Stretching zero-point energy of FZnCl

Consider the 2 bonds of FZnCl, leaving out all other motion: 1 is Zn–F (1.748 Å, a = 1.82 Å⁻¹); 2 is Zn–Cl (2.087 Å, a = 1.47 Å⁻¹). With Δrᵢ a bond's extension and aᵢ its Morse parameter, let xᵢ = aᵢΔrᵢ ∈ ℝ, pᵢ = −i∂/∂xᵢ and yᵢ = 1 − exp(−xᵢ). Wilson's kinetic matrix and B3LYP/def2-TZVPP force constants, rounded and without couplings under 0.4%, give symmetric matrices g and f. In cm⁻¹, H = p·gp + y·fy, with

p·gp = 3.81p₁² + 1.61p₂² − 1.4p₁p₂,
y·fy = 29600y₁² + 29900y₂².

Bound its lowest eigenvalue E. All claims are about this model, not about experiment.

Bounds, including any figure marked "at least" or "at most", are rounded outwards (lower ones down, upper ones up); within lower bounds, ε and d·η/2 are rounded up, and the bonds' energies down, while the full N is shrunk slightly. The percentages below come from the printed numbers.

Uncoupled, each bond would be a Morse oscillator with energy √(gᵢᵢfᵢᵢ) − gᵢᵢ/4, in all 334.869 + 219.004 = 553.873. Since |2gᵢⱼpᵢpⱼ| ≤ ε(gᵢᵢpᵢ² + gⱼⱼpⱼ²) for ε = |gᵢⱼ|/√(gᵢᵢgⱼⱼ), and likewise for f, paying for the cross terms leaves the shares (0.717, 0.717) of the gᵢᵢ and (1, 1) of the fᵢᵢ. So E ≥ 283.67 + 185.49 = 469.16, and with one quantum in bond 2 the next level is at least 838.42.

Completing a square with any vector field F(x) gives p·gp ≥ div F − F·g⁻¹F. Take F = N(y − η) for a matrix N with diagonal d, so that div F = Σdᵢ(1 − yᵢ), and put η = f⁻¹d/2. What remains is a quadratic form, and

E ≥ tr N − d·η/2 whenever f − Nᵀg⁻¹N ⪰ 0.

For N = diag(293.3, 178.5) that matrix has the pivots 5060, 61.3, and E ≥ 471.8 − 1.00. The choice N = √(gf) makes the matrix vanish. Its trace is half the sum of the harmonic frequencies 409.9, 689.7, which before their rounding is at least 549.7901. It has d = (333.68, 216.11) and η = (0.00564, 0.00361), whose unrounded values give d·η/2 ≤ 1.3309. A rounded version that passes the test exactly is N = [333.67, −38.07; −37.69, 216.11], which gives 548.449.

From above, take the product of exp(−bᵢ(1 − mᵢ)xᵢ + bᵢyᵢ), with b = (88.14, 136.3) and means ⟨y⟩ = m = (0.00567, 0.00367). Its energy is 276.27 (kinetic) + 276.24 (variances) + 1.35 (m·fm). Ritz's method multiplies it by polynomials in y. Each distance below is to the best opposite bound, 548.46765 or 548.46798, relative to the anharmonic correction 1.3309.

method | bound | distance | time
N diagonal | ≥ 470.80 | 5840% | 20 ms
N full (4 entries) | ≥ 548.4592 | 0.66% | 2 ms
degree 0 (1 function) | ≤ 553.9 | 408% | 10 ms
degree 2 (6 functions) | ≤ 548.543 | 5.7% | 10 ms
degree 4 (15 functions) | ≤ 548.4695 | 0.14% | 10 ms
degree 6 (28 functions) | ≤ 548.46798 | 0.025% | 10 ms

Temple's inequality, with the variance 0.09134 at degree 6 and the next level's bound 838.42, gives E ≥ 548.46765. That beats the full N. So 548.46765 ≤ E ≤ 548.46798 for FZnCl, and the uncoupled value is too high by at least 5.4.

Relative to the diagonal, bonds 1 and 2 are coupled by −0.283 in g and 0 in f, and their y's have correlation −0.141 in the Ritz state. Ignoring it costs at most 78 from below (N diagonal) and at most 5.5 from above (a product).

Gaps and ratios use the printed bounds unless stated. Intermediate decimals and uncertified values are each rounded from full precision. The final lower bound is from Temple's inequality. The rounded N that is printed proves less.